Enclosing the natural occupation numbers of triplet LiAs

LiAs has a bond of 2.42 Å, with z pointing from Li to As. Ĥ is the Coulomb Hamiltonian of 6 electrons (30 more are frozen) in 9 orbitals: 8σ² 9σ² 4π² of Hartree–Fock (ROHF) in cc-pVTZ, and the 5 virtual combinations with the largest summed exchange integrals with them. Its rounded integrals define a finite-basis problem, not the continuum one. Energies are in mEh, with totals counted from E(ROHF) = −2241.690 Eh. The spin-averaged Fock levels are 8σ −635 (85% on As), 9σ −260 (89% on As), 4π −102 (94% on As), 10σ 805, 5π 834 and 2δ 888. Percentages are uncertified weights of orbitals on atoms and, below, of vectors in excitations i → a of the ROHF determinant (only the largest are listed).

ψ is the lowest of 852 ³A₂ states (in C₂v), and n₁ ≥ … ≥ n₉ are the eigenvalues of its spin-summed one-electron density matrix. Given sharp floors L under its energy and β under the next level, bound them from the energies E and occupations of trial states φ: configuration interaction truncated by excitation rank. Bounds are rounded outwards. Widths are taken from the printed bounds; other table entries, intermediate steps and diagnostics use unrounded values.

As an exception, sums of occupations come from their rounded bounds. The margin (±) from Weyl's inequality is rounded up.

The second ³A₂ level (65% 9σ → 10σ), rounded down, is β = 649. A verified Cholesky factorization of Ĥ − β plus a rank-one term proves that only ψ lies below it (this step needs the whole matrix, and is not timed below). A converged Temple bound gives L ≈ −49.82047. By Eckart, the angle between φ and ψ has sin²θ ≤ (E − L)/(β − L). Half of any orbital's occupation is a probability, sin²α, and no measurement separates two states by more than their angle, so α moves by at most θ. By min–max this holds for each n_k.

CISD lies 1.0762 above L, so θ ≤ arcsin √(1.0762/698.820) ≈ 0.03926. Its n₅ = 0.0101 has α = 0.0710, so ψ's lies between 2 sin²(0.0710 − θ) and 2 sin²(0.0710 + θ), in [0.002, 0.025]. Its n₂ = 1.9777 has α = 1.4651, so ψ's lies between 2 sin²(1.4651 − θ) and 2 sin²(1.4651 + θ), in [1.958, 1.992]. Weyl's inequality with the trace distance gives only n₅ = 0.0101 ± 0.0785, which does not even prove it positive. The last column divides by the uncertified true n₅ = 0.0107.
φ | dimension | ms to find φ | E − L | θ ≤ | true θ (uncertified) | n₂ of φ | of ψ | n₅ of φ | of ψ | width/n₅
ROHF | 1 | <0.1 | 49.8 | 0.271 | 0.18 | 2 | [1.857, 2] | 0 | [0, 0.143] | 13
CIS | 15 | 0.2 | 39.2 | 0.240 | 0.16 | 1.9910 | [1.818, 2] | 0.0053 | [0, 0.165] | 15
CISD | 108 | 0.6 | 1.08 | 0.0393 | 0.020 | 1.9777 | [1.958, 1.992] | 0.0101 | [0.002, 0.025] | 2.1
CISDT | 398 | 8 | 0.264 | 0.0195 | 0.0091 | 1.9767 | [1.967, 1.985] | 0.0106 | [0.005, 0.017] | 1.1
CISDTQ | 720 | 36 | 0.00260 | 0.00193 | 0.00077 | 1.9764 | [1.9755, 1.9773] | 0.0107 | [0.0101, 0.0113] | 0.11
CISDTQ5 | 840 | 63 | 0.000147 | 0.000459 | 0.00016 | 1.9764 | [1.97617, 1.97658] | 0.0107 | [0.01058, 0.01086] | 0.026

With CISDTQ5's θ ≤ 0.000459:
occupation | φ's natural orbital | in φ | α | in ψ
n₁ | 62% 9σ | 1.98195 | 1.47564 | [1.98177, 1.98212]
n₂ | 62% 8σ | 1.97637 | 1.46189 | [1.97617, 1.97658]
n₃, n₄ | 100% 4π | 0.99829 | 0.78454 | [0.9973, 0.9993]
n₅ | 100% 10σ | 0.01072 | 0.07328 | [0.01058, 0.01086]
n₆, n₇ | 100% 5π | 0.00930 | 0.06825 | [0.00917, 0.00943]
n₈, n₉ | 100% 2δ | 0.00789 | 0.06285 | [0.00777, 0.00801]

The weak occupations, from n₅ on, add up to [0.0444, 0.0458], while 6 less the others gives [0.0427, 0.0475]. Between 0.02 and 1.98, a common rule for choosing active orbitals, lie n₂ to n₄, and provably no others. Lowering L by 0.1 would widen n₅ to [0.0075, 0.0146], by 1 to [0.002, 0.025] and by 10 to [0, 0.074].

Varying Li–As, with new orbitals, CISDTQ5 gives:
Li–As | E − L | β − L | θ ≤ | n₂ of φ | of ψ | n₅ of φ | of ψ
2.10 Å | 0.000156 | 720 | 0.000466 | 1.9778 (8σ) | [1.97761, 1.97801] | 0.0099 (5π) | [0.00981, 0.01008]
2.42 Å | 0.000147 | 699 | 0.000459 | 1.9764 (8σ) | [1.97617, 1.97658] | 0.0107 (10σ) | [0.01058, 0.01086]
2.80 Å | 0.000134 | 665 | 0.000449 | 1.9754 (8σ) | [1.97521, 1.97561] | 0.0117 (10σ) | [0.01153, 0.01181]
3.30 Å | 0.000121 | 617 | 0.000444 | 1.9748 (8σ) | [1.97459, 1.97500] | 0.0128 (10σ) | [0.01268, 0.01297]
3.90 Å | 0.000117 | 563 | 0.000457 | 1.9744 (8σ) | [1.97415, 1.97457] | 0.0143 (10σ) | [0.01412, 0.01444]

So n₅ rises at each step from 2.10 Å to 3.90 Å.